Which solvable potential comes closest to a sum of two powers in two dimensions?

In the continuum in two dimensions, H = −∇² + V(r) (ħ = 1, mass ½), with V(r) = r − 4/√r. With n radial nodes, bound the levels (n = 0, m = 0), (n = 0, |m| = 1), (n = 1, m = 0) and (n = 2, m = 0) by pointwise comparison with solvable potentials. Errors, in brackets, are relative to the kinetic energy.

Bounds are rounded outwards (lower ones down, upper ones up). Errors and the gap come from the printed numbers.

Let U be V plus the centrifugal term. If U − W ≥ c everywhere, min–max puts each level above c plus W's level, and U − W ≤ c puts it below. Each c is proved in interval arithmetic, for rounded parameters. Only some of the forms tried are listed. On each side the last is the best, leaving aside any that barely improves on a simpler one. Errors are measured from the middle of the node count's interval.

For n = 0, m = 0, U = r − 4/√r − 0.25/r², and a validated node count gives −3.376 < E < −3.375, with a kinetic energy near 1.80.
- The Coulomb form, W = s(s − 1)/r² − b/r, has the level −b²/(2n + 2s)². With s = 0.5 and b = 1.36: W = −0.25/r² − 1.36/r and U − W ≥ −2.531, tightest at r ≈ 0.37. Adding −(1.36/1)² ≈ −1.850 gives E ≥ −4.39 (56%).
- From below, the search found no gain from moving s away from 0.5 in the Coulomb form.
- The trigonometric Rosen–Morse form, W = s(s − 1)α²/sin²(αr) − bα cot(αr), has the level −b²/(2n + 2s)² + α²(n + s)² inside a wall at π/α. With α = 0.92, s = 1 and b = 2.54: W = −2.3368 cot(0.92r) and U − W ≤ −1.425, tightest at r ≈ 0.41. Adding 0.92² − (2.54/2)² ≈ −0.767 gives E ≤ −2.19 (66%).
The gap is 122%. This is how far the two best curves lie from U:
r | 0.089 | 0.26 | 0.6 | 1.1 | 1.7
probability inside r | 2% | 15% | 50% | 85% | 98%
Coulomb, below | 4.49 | 0.18 | 0.23 | 1.05 | 1.96
trigonometric Rosen–Morse, above | 14.98 | 0.28 | 0.04 | 0.03 | 0.01

For n = 0, |m| = 1, U = r − 4/√r + 0.75/r², and a validated node count gives −0.4391 < E < −0.4390, with a kinetic energy near 1.62.
- Coulomb, with s = 1.5 and b = 3.67: W = 0.75/r² − 3.67/r and U − W ≥ 0.606, tightest at r ≈ 1.2. Adding −(3.67/3)² ≈ −1.497 gives E ≥ −0.90 (28%).
- The Pöschl–Teller form, W = α²s(s − 1)/sinh²(αr) − α²b(b + 1) sech²(αr), has the level −α²(b − s − 2n)² if b > s + 2n. With α = 0.56, s = 1.26 and b = 3.47: W = 0.10273536/sinh²(0.56r) − 4.86421824 sech²(0.56r) and U − W ≥ 0.9928, tightest at r ≈ 0.63 and 1.9. Adding −(0.56·2.21)² ≈ −1.5317 gives E ≥ −0.539 (6.2%).
- The oscillator form, W = s(s − 1)/r² + b²r², has the level b(4n + 2s + 1). With s = 1.5 and b = 0.805: W = 0.75/r² + 0.648025r² and U − W ≤ −3.219, tightest at r ≈ 1.6. Adding 0.805·4 ≈ 3.220 gives E ≤ 0.01 (28%).
- Trigonometric Rosen–Morse, with α = 0.66, s = 1.8 and b = 3.8: W = 0.627264/sin²(0.66r) − 2.508 cot(0.66r) and U − W ≤ −0.6663, tightest at r ≈ 0.74 and 1.9. Adding 1.188² − (3.8/3.6)² ≈ 0.2971 gives E ≤ −0.369 (4.3%).

For n = 1, m = 0, U = r − 4/√r − 0.25/r², and a validated node count gives 0.424 < E < 0.425, with a kinetic energy near 1.83.
- Coulomb, with s = 0.5 and b = 3.69: W = −0.25/r² − 3.69/r and U − W ≥ 0.623, tightest at r ≈ 1.2. Adding −(3.69/3)² ≈ −1.513 gives E ≥ −0.89 (72%).
- Oscillator, with s = 0.5 and b = 0.591: W = −0.25/r² + 0.349281r² and U − W ≤ −2.184, tightest at r ≈ 2.3. Adding 0.591·6 ≈ 3.546 gives E ≤ 1.37 (52%).
- Trigonometric Rosen–Morse, with α = 0.7, s = 1.01 and b = 2.88: W = 0.004949/sin²(0.7r) − 2.016 cot(0.7r) and U − W ≤ −0.436, tightest at r ≈ 0.30 and 2.6. Adding 1.407² − (2.88/4.02)² ≈ 1.4664 gives E ≤ 1.04 (34%).

For n = 2, m = 0, U = r − 4/√r − 0.25/r², and a validated node count gives 2.462 < E < 2.463, with a kinetic energy near 2.20.
- Coulomb, with s = 0.5 and b = 6.46: W = −0.25/r² − 6.46/r and U − W ≥ 2.397, tightest at r ≈ 1.9. Adding −(6.46/5)² ≈ −1.669 gives E ≥ 0.72 (79%).
- Oscillator, with s = 0.5 and b = 0.443: W = −0.25/r² + 0.196249r² and U − W ≤ −1.037, tightest at r ≈ 3.4. Adding 0.443·10 ≈ 4.430 gives E ≤ 3.40 (43%).
- Trigonometric Rosen–Morse, with α = 0.49, s = 1.28 and b = 4.36: W = 0.08605184/sin²(0.49r) − 2.1364 cot(0.49r) and U − W ≤ 1.008, tightest at r ≈ 0.41 and 4.0. Adding 1.6072² − (4.36/6.56)² ≈ 2.141 gives E ≤ 3.15 (31%).

By these comparisons, the step from (n = 0, |m| = 1) up to (n = 1, m = 0) is between −0.6 and 1.6, which leaves their order open.